A local average in the two-species Widom–Rowlinson gas on the dual bow-tie lattice

The infinite dual bow-tie lattice has sites A, B and C in each cell (x,y). The bonds are A–B, A–B(1,0), A–C(0,−1), B–C, B–C(−1,0) and their translates, where a bare letter means cell 0. Each site is empty (0, with n = 0) or holds a particle a or b (n = 1). cᵢⱼ is 1 for two particles of different species and otherwise 0. The Boltzmann weight has a factor (1 − cᵢⱼ) for each bond and (1/3)^nᵢ for each site. Bound ⟨nᵢ⟩ on site A, averaged over the lattice's symmetries, in any periodic Gibbs state.

Bounds are rounded outwards (lower ones down, upper ones up), and the gaps between them come from the printed numbers.

Averaging over lattice symmetries and permuting the species keeps a state Gibbs. In a Gibbs state any finite set of free sites has Boltzmann probabilities given its boundary (the Dobrushin–Lanford–Ruelle equations), but the boundary's distribution is unknown. So any quantity's average lies between its least and greatest conditional mean, and terms that average to zero by symmetry may be added to it first. The tables give these conditional means, with one boundary state for each distinct row of means, and in each ⟨X⟩ is the wanted average. Boundary states that break an exclusion, or leave the free sites no allowed state, cannot occur and are left out.

Let site 0 = A be free, with the boundary 1 = B, 2 = B(1,0), 3 = C(0,−1). Take X = n₀ and Y = n₃. By symmetry ⟨X⟩ = ⟨Y⟩.
boundary | odds 0:a:b | X | Y | X − (X − Y) | X − (1/8)(X − Y)
000 | 3:1:1 | 2/5 | 0 | 0 | 7/20
00a | 3:1:0 | 1/4 | 1 | 1.000 | 0.344
0a0 | 3:1:0 | 1/4 | 0 | 0 | 0.219
0ab | 1:0:0 | 0 | 1 | 1.000 | 0.125
ab0 | 1:0:0 | 0 | 0 | 0 | 0
X − (X − Y) is least at 000, 0a0 and ab0, so ⟨X⟩ ≥ 0. X − (1/8)(X − Y) is greatest at 000, so ⟨X⟩ ≤ 7/20.

Let sites 0 = A and 1 = B be free, with the boundary 2 = B(1,0), 3 = C(0,−1), 4 = A(−1,0), 5 = C, 6 = C(−1,0). Take X = n₀, Y = n₃, V = n₁ and W = n₂. By symmetry ⟨X⟩ = ⟨Y⟩ and ⟨V⟩ = ⟨W⟩.
boundary | odds 00:0a:0b:a0:aa:b0:bb | X | Y | V | W | X − (3/17)(X − Y) − (2/17)(V − W) | X − (3/23)(X − Y)
00000 | 9:3:3:3:1:3:1 | 8/23 | 0 | 8/23 | 0 | 96/391 | 0.302
0000a | 9:3:0:3:1:3:0 | 7/19 | 0 | 4/19 | 0 | 0.279 | 0.320
000ab | 3:0:0:1:0:1:0 | 2/5 | 0 | 0 | 0 | 0.329 | 8/23
0a000 | 9:3:3:3:1:0:0 | 4/19 | 1 | 7/19 | 0 | 0.307 | 0.314
0a00a | 9:3:0:3:1:0:0 | 1/4 | 1 | 1/4 | 0 | 0.353 | 8/23
0a00b | 3:0:1:1:0:0:0 | 1/5 | 1 | 1/5 | 0 | 0.318 | 0.304
0a0ab | 3:0:0:1:0:0:0 | 1/4 | 1 | 0 | 0 | 0.382 | 8/23
a0000 | 9:3:3:3:1:0:0 | 4/19 | 0 | 7/19 | 1 | 0.248 | 0.183
a000a | 9:3:0:3:1:0:0 | 1/4 | 0 | 1/4 | 1 | 0.294 | 0.217
a000b | 3:0:1:1:0:0:0 | 1/5 | 0 | 1/5 | 1 | 0.259 | 0.174
a00ab | 3:0:0:1:0:0:0 | 1/4 | 0 | 0 | 1 | 0.324 | 0.217
aa000 | 9:3:3:3:1:0:0 | 4/19 | 1 | 7/19 | 1 | 0.424 | 0.314
aa00a | 9:3:0:3:1:0:0 | 1/4 | 1 | 1/4 | 1 | 0.471 | 8/23
aa00b | 3:0:1:1:0:0:0 | 1/5 | 1 | 1/5 | 1 | 0.435 | 0.304
aa0ab | 3:0:0:1:0:0:0 | 1/4 | 1 | 0 | 1 | 0.500 | 8/23
ab000 | 3:1:1:0:0:0:0 | 0 | 1 | 2/5 | 1 | 0.247 | 0.130
ab00a | 3:1:0:0:0:0:0 | 0 | 1 | 1/4 | 1 | 0.265 | 0.130
ab0ab | 1:0:0:0:0:0:0 | 0 | 1 | 0 | 1 | 0.294 | 0.130
X − (3/17)(X − Y) − (2/17)(V − W) is least at 00000, so ⟨X⟩ ≥ 96/391. X − (3/23)(X − Y) is greatest at 000ab, 0a00a and three other rows, so ⟨X⟩ ≤ 8/23.

Using every such identity gives a linear program for the boundary states' probabilities. Each row below adds one set of free sites, which replaces any that it contains. Gaps are relative to |⟨nᵢ⟩|, which is 0.292 at the last row's midpoint.
region added | unknowns | ⟨nᵢ⟩ ≥ | ⟨nᵢ⟩ ≤ | gap | time
each single site | 27 | 0.230 | 0.348 | 40% | 0.01 s
C(0,−1), A | 34 | 0.236 | 0.332 | 33% | <0.01 s
A, B | 112 | 0.278 | 0.303 | 8.6% | 0.02 s
A, B, C | 87 | 0.280 | 0.300 | 6.8% | 0.02 s
A, A(1,0), B(1,0) | 208 | 0.283 | 0.300 | 5.8% | 0.06 s
A, B, C, A(0,1) | 486 | 0.2899 | 0.2942 | 1.5% | 0.4 s
A, C, A(1,0), B(1,0), C(1,0) | 481 | 0.2900 | 0.2941 | 1.4% | 0.5 s
A, C, A(1,0), B(1,0), C(1,0), A(0,1) | 851 | 0.2906 | 0.2935 | 0.99% | 8 s

In row 6, the range is [0.1578, 0.4001] from one region and its own symmetries alone, [0.2715, 0.3042] with identities between single sites and [0.2893, 0.2949] with those between pairs. With the weight (1/3)^(nᵢ) changed to w^(nᵢ), row 6 gives [0.1618, 0.1622] at w = 1/8, [0.2186, 0.2199] at w = 1/5, [0.3509, 0.3611] at w = 1/2 and [0.3949, 0.4130] at w = 2/3.